Thermal correlation of the spin-½ XY antiferromagnet on the honeycomb lattice at T = 5

The infinite honeycomb lattice has sites A and B in each cell (x,y). The bonds are A–B, A–B(−1,0), A–B(0,−1) and their translates, where a bare letter means cell 0. Each site has Pauli matrices X, Y, Z, and H is the sum of XᵢXⱼ + YᵢYⱼ over bonds. Bound ⟨X₁X₂⟩, where spin 1 is on A and spin 2 is on B, in any equilibrium state at temperature T = 5 that has all of H's symmetries.

Bounds are rounded outwards (lower ones down, upper ones up), unless marked "about". Gaps come from the printed numbers.

In equilibrium no local operator a can lower the free energy, which gives the energy–entropy balance ⟨a†[H,a]⟩/T ≥ ⟨a†a⟩ ln(⟨a†a⟩/⟨aa†⟩). The right side is convex, and so at least its tangent (1 + t)⟨a†a⟩ − c⟨aa†⟩ whenever c ≥ eᵗ.

Number the nearby sites 3 = B(−1,0), 4 = B(0,−1), 5 = A(1,0), 6 = A(0,1). Then [H, X₁] = −2iZ₁Y₂ − 2iZ₁Y₃ − 2iZ₁Y₄ and [H, Z₁] = −2iY₁X₂ + 2iX₁Y₂ − 2iY₁X₃ + 2iX₁Y₃ − 2iY₁X₄ + 2iX₁Y₄, and so on. Symmetry, with complex conjugation, reduces the averages needed below to m₁ = ⟨X₁X₂⟩, m₂ = ⟨Z₁Z₂⟩ and m₃ = ⟨X₂X₃⟩. Each inequality is scaled to whole numbers.

For a lower bound:
a = X₁X₂ + Y₁Y₂ − Z₁Z₂ has ⟨a†a⟩ = 3 + 4m₁ − 2m₂, ⟨aa†⟩ = 3 + 4m₁ − 2m₂ and ⟨a†[H,a]⟩ = −32m₁ − 32m₃, and with t = 0, c = 1 gives −m₁ − m₃ ≥ 0.
a = X₂ − X₁ − iY₁Z₂ + iZ₁Y₂ has ⟨a†a⟩ = 4 − 8m₁ − 4m₂, ⟨aa†⟩ = 4 + 4m₂ and ⟨a†[H,a]⟩ = 8 − 48m₁ − 8m₂ + 32m₃, and with t = 1, c = 11/4 gives 23 + 32m₁ + 87m₂ + 32m₃ ≥ 0.
a = Z₂ − iX₁Y₂ + iY₁X₂ − Z₁ has ⟨a†a⟩ = 4 − 8m₁ − 4m₂, ⟨aa†⟩ = 4 + 8m₁ − 4m₂ and ⟨a†[H,a]⟩ = 16 − 64m₁ − 16m₂ + 32m₃, and with t = 3/2, c = 9/2 gives 7 + 27m₁ − 7m₂ + 4m₃ ≥ 0.
Added with weights 83, 1, 13, these make 114 + 300m₁ − 4m₂ + m₃ ≥ 0. As no m exceeds 1 in size, m₁ ≥ −119/300, about −0.397.

For an upper bound:
a = X₁X₂ + Y₁Y₂ + Z₁Z₂ has ⟨a†a⟩ = 3 − 4m₁ − 2m₂, ⟨aa†⟩ = 3 − 4m₁ − 2m₂ and ⟨a†[H,a]⟩ = −32m₁ + 32m₃, and with t = 0, c = 1 gives −m₁ + m₃ ≥ 0.
a = X₂ − X₁ + iY₁Z₂ − iZ₁Y₂ has ⟨a†a⟩ = 4 + 4m₂, ⟨aa†⟩ = 4 − 8m₁ − 4m₂ and ⟨a†[H,a]⟩ = −8 − 32m₁ − 8m₂, and with t = −1/8, c = 23/26 gives −203 − 1752m₁ − 1123m₂ ≥ 0.
a = Z₂ + iX₁Y₂ − iY₁X₂ − Z₁ has ⟨a†a⟩ = 4 + 8m₁ − 4m₂, ⟨aa†⟩ = 4 − 8m₁ − 4m₂ and ⟨a†[H,a]⟩ = −16 − 64m₁ + 16m₂ − 32m₃, and with t = −1/4, c = 11/14 gives −107 − 878m₁ + 107m₂ − 224m₃ ≥ 0.
Added with weights 2129, 1, 10, these make −1273 − 12661m₁ − 53m₂ − 111m₃ ≥ 0. As no m exceeds 1 in size, m₁ ≤ −1109/12661, about −0.088.

Imposing this for every a on k connected sites, at 12 equally spaced t up to ±1.1, with stationarity and positive density matrices on k + 1 sites, is a semidefinite program. Gaps are relative to the size of a 14-site cluster's uncertified −0.19.
k | shapes of k sites | unknown averages | m₁ ≥ | m₁ ≤ | gap | time
1 | 1 | 2 | −1.000 | 0.003 | 528% | 0.1 s
2 | 1 | 4 | −0.391 | −0.100 | 153% | 0.1 s
3 | 1 | 31 | −0.313 | −0.126 | 98% | 0.6 s

At k = 3, the range is [−0.635, 0.635] without the balance inequalities, [−0.633, −0.126] with only the negative t, [−0.314, −0.104] with only the positive t, and [−0.336, −0.125] with four t up to ±0.9. Leaving out stationarity changes neither end by as much as 0.001. At other temperatures, with the t spaced to suit, it is [−0.056, −0.045] at T = 20, [−0.126, −0.080] at T = 10, [−0.623, −0.169] at T = 5/2 and [−0.634, −0.202] at T = 5/4.